Weighted clusters for the spin-1/2 ring-exchange model on a five-coordinated tetragonal net, J = (1, 1, 1), K = 0.2

Spins 1/2 sit on an infinite five-coordinated tetragonal net. Its 3D cell has four sites (A1 to A4), and A3(1,0,0) is A3 shifted by (1,0,0) cells. Each cell's ten bonds form three symmetry classes:
class 1, J₁ = 1: A1–A2, A1–A4, A2–A3, A3–A4 (making squares)
class 2, J₂ = 1: A1–A3(1,0,0), A2–A4(0,1,0) (making dimers)
class 3, J₃ = 1: A1–A2(0,0,−1), A1–A4(−1,0,−1), A2–A3(0,1,1), A3–A4(−1,−1,−1) (making squares)
H = Σ J Sᵢ·Sⱼ + K Σ R counts each bond once, with K = 0.2 and ħ = 1. Each cell has a term R on the ring A1–A2(0,0,−1)–A3(0,1,0)–A4(−1,0,−1). It is the cyclic permutation of the four spins plus its inverse. Bound the ground-state energy per site, e.

Bounds are rounded outwards (lower ones down, upper ones up). Unless stated otherwise, gaps and percentages come from the printed numbers.

Let c₁, c₂, c₃ be the means of ⟨S·S⟩ over each class and r that of ⟨R⟩ over the rings. Then e = c₁ + 0.5 c₂ + c₃ + 0.05 r. One bond has S·S = −3/4, 1/4 at total spin 0, 1, with levels −0.75, 0.25. R lies between −2 and 2. Term by term, e ≥ −(5/2) × 0.75 − (1/4) × 0.4 = −1.9750.

Any state bounds e from above. These repeat a unit along the given cell vectors, perhaps with commuting or disjoint gates on top, so that interval arithmetic can evaluate them on the infinite lattice.
optimized unit | repeated by | e ≤
16 unentangled spins | (1,1,2) (1,0,0) (0,2,0) | −0.4352
one 16-site cluster | (1,1,2) (1,1,0) (1,−1,0) | −0.5272
one 16-site cluster joined by four 4-site gates | (1,1,2) (1,0,0) (0,2,0) | −0.5721

For Anderson's cluster bound, spread one cell's total couplings, 4 for c₁, 2 for c₂, 4 for c₃ and 0.2 for r, over the matching terms in a cluster, to make an operator W. Averaged over its symmetry copies, ⟨W⟩ = 4e in the ground state, so e ≥ λ/4 for its lowest eigenvalue λ. The weights can be tuned, and other terms added with weights that cancel over equivalent places, since neither changes that average. These are five of 36 clusters tried with tuned weights, each the best trade-off of bound and simplicity in its size range, except III, picked as a weaker contrast:
I, A1 with its five neighbours and two further sites: A1, A2, A4, A4(−1,0,−1), A2(0,0,−1), A3(1,0,0), A3(0,1,0), A4(0,1,0)
II, a class-1 bond with seven of its eight neighbours and one further site: A1, A2, A3, A4, A4(−1,0,−1), A4(0,1,0), A2(0,0,−1), A3(0,1,0), A1(0,0,1), A3(1,0,0)
III, a class-3 square with eight of its twelve neighbours: A1, A2(0,0,−1), A3(0,1,0), A4(−1,0,−1), A2, A3(0,0,−1), A4(0,1,0), A1(−1,0,−1), A4, A1(0,0,−1), A2(0,1,0), A3(−1,0,−1)
IV, A1 with its five neighbours and seven further sites: A1, A2, A4, A4(−1,0,−1), A2(0,0,−1), A3(1,0,0), A3, A3(0,1,0), A4(0,1,0), A2(1,0,0), A3(1,1,1), A1(1,0,1), A1(0,0,1)
V, a class-1 bond with its eight neighbours and four further sites: A1, A2, A3, A4, A4(−1,0,−1), A4(0,1,0), A2(0,0,−1), A3(0,1,0), A1(0,0,1), A3(1,0,0), A3(0,1,1), A3(1,1,1), A2(1,0,0), A1(1,0,1)

The table has certified lower bounds on e, with the number of free weights in brackets. The gap is from a row's best bound to the best trial state's energy, relative to 0.5846, that state's depth below the infinite-temperature energy 0.0125.
cluster | sites | bonds by class | equal weights | tuned weights | added pair terms | added four-site terms | gap | seconds
I | 8 | 3+2+4 | −0.8596 | −0.8138 (6) | −0.7482 (11) | −0.7468 (30) | 30% | 0.2
II | 10 | 5+2+5 | −0.9080 | −0.8119 (9) | −0.7479 (21) | not run | 30% | 0.3
III | 12 | 8+2+4 | −0.9746 | −0.8281 (1) | none free | none free | 44% | 0.3
IV | 13 | 6+2+9 | −0.8598 | −0.7847 (15) | −0.7385 (47) | not run | 28% | 7
V | 14 | 6+2+10 | −0.8492 | −0.7807 (16) | −0.7333 (57) | not run | 28% | 12
On V, tuned weights close 25% of the gap from −0.8492 and added pair terms 17%. The 8 sites of I beat the 12 of III by 0.0813.

Number the sites of II from 1 to 10. Each row's terms share its weight evenly.
for | terms | equal weight | mean in a ground state of that W | tuned weight
c₁ | 1–2 | 0.8 | −0.143 | 1.8
c₁ | 1–4 | 0.8 | −0.230 | 0.92
c₁ | 2–3 | 0.8 | −0.240 | 0.22
c₁ | 3–4 | 0.8 | −0.638 | 0.07
c₁ | 6–8 | 0.8 | −0.281 | 0.99
c₂ | 1–10 | 1 | −0.602 | 0.93
c₂ | 2–6 | 1 | −0.382 | 1.07
c₃ | 1–5 | 0.8 | −0.161 | 1.25
c₃ | 1–7 | 0.8 | −0.161 | 1.25
c₃ | 2–9 | 0.8 | −0.499 | 0.05
c₃ | 5–8 | 0.8 | −0.408 | 0.72
c₃ | 7–8 | 0.8 | −0.408 | 0.73
r | 1–7–8–5 | 0.2 | −0.570 | 0.2
Equal weights let c₁ be −0.638 on 3–4 but −0.143 on the equivalent 1–2. Tuning gives these two terms the weights 0.070 and 1.8, and both means become −0.342 in a mixture of the tuned W's lowest states. For total Sᶻ = 0, 1, 2, 3, 4, W's lowest levels are −3.2474, −3.2474, −3.2287, −3.0292, −1.4724, and no other sector goes below the least of them. With these rounded weights, interval Cholesky factorization proves W ≥ −3.2475, so e ≥ −0.8119.

That optimum still tells apart operators that the lattice makes equivalent. Added terms equalize the sets (a), (b) and (c) in turn, each the best of up to four tried, using five of the twelve further free weights.
set | added terms | mean just before its turn | weight
(a) | S·S on 1–6 | 0.070 | −0.124
(a) | S·S on 2–8 | 0.025 | −0.807
(a) | S·S on 4–10 | 0.248 | 0.931
(b) | S·S on 1–8 | 0.088 | −0.595
(b) | S·S on 5–7 | 0.250 | 0.595
(c) | S·S on 2–5 | 0.117 | 0.275
(c) | S·S on 3–9 | 0.203 | 0.007
(c) | S·S on 6–7 | −0.002 | −0.282
The 13 earlier weights are now 1.983, 1.787, 0.026, 0.01, 0.194, 1.782, 0.218, 1.626, 1.605, 0.009, 0.371, 0.389, 0.2. With this rounding, W ≥ −3.0025, so e ≥ −0.7507, a gain of 0.0612. With unrounded weights, the three steps bring 59%, 34% and 7% of the gain. The table's −0.7479 comes from a separate certificate, with all 21 free weights tuned to seven decimals.

The best lower bound is the table's entry for V with added pair terms, whose certificate isn't printed. So −0.7333 ≤ e ≤ −0.5721, which is 0.1369 to 0.2981 below the unentangled state's −0.4352. Diagonalizing 16 sites with periods (1,1,2) (1,0,0) (0,2,0) gives an uncertified −0.6361.
uncertified mean | optimum of cluster V | best trial state | difference × coefficient in e
c₁ | −0.2990 | −0.1691 | 0.1299
c₂ | −0.3395 | −0.2535 | 0.0430
c₃ | −0.2329 | −0.2739 | −0.0410
r | −0.6326 | −0.0466 | 0.0293
The last column adds up to 0.1612, which is cluster V's gap.

Retuning cluster IV, without added terms, at other values of K gives these bounds, beside its uncertified means:
K | e ≥ | c₁ | c₂ | c₃ | r
−0.4 | −0.8951 | −0.25 | −0.29 | −0.37 | 1.20
−0.2 | −0.8409 | −0.29 | −0.32 | −0.35 | 0.96
0 | −0.8007 | −0.31 | −0.34 | −0.32 | 0.63
0.4 | −0.8136 | −0.31 | −0.36 | −0.23 | −0.94
0.6 | −0.8732 | −0.28 | −0.35 | −0.21 | −1.36
1 | −1.0259 | −0.22 | −0.33 | −0.22 | −1.65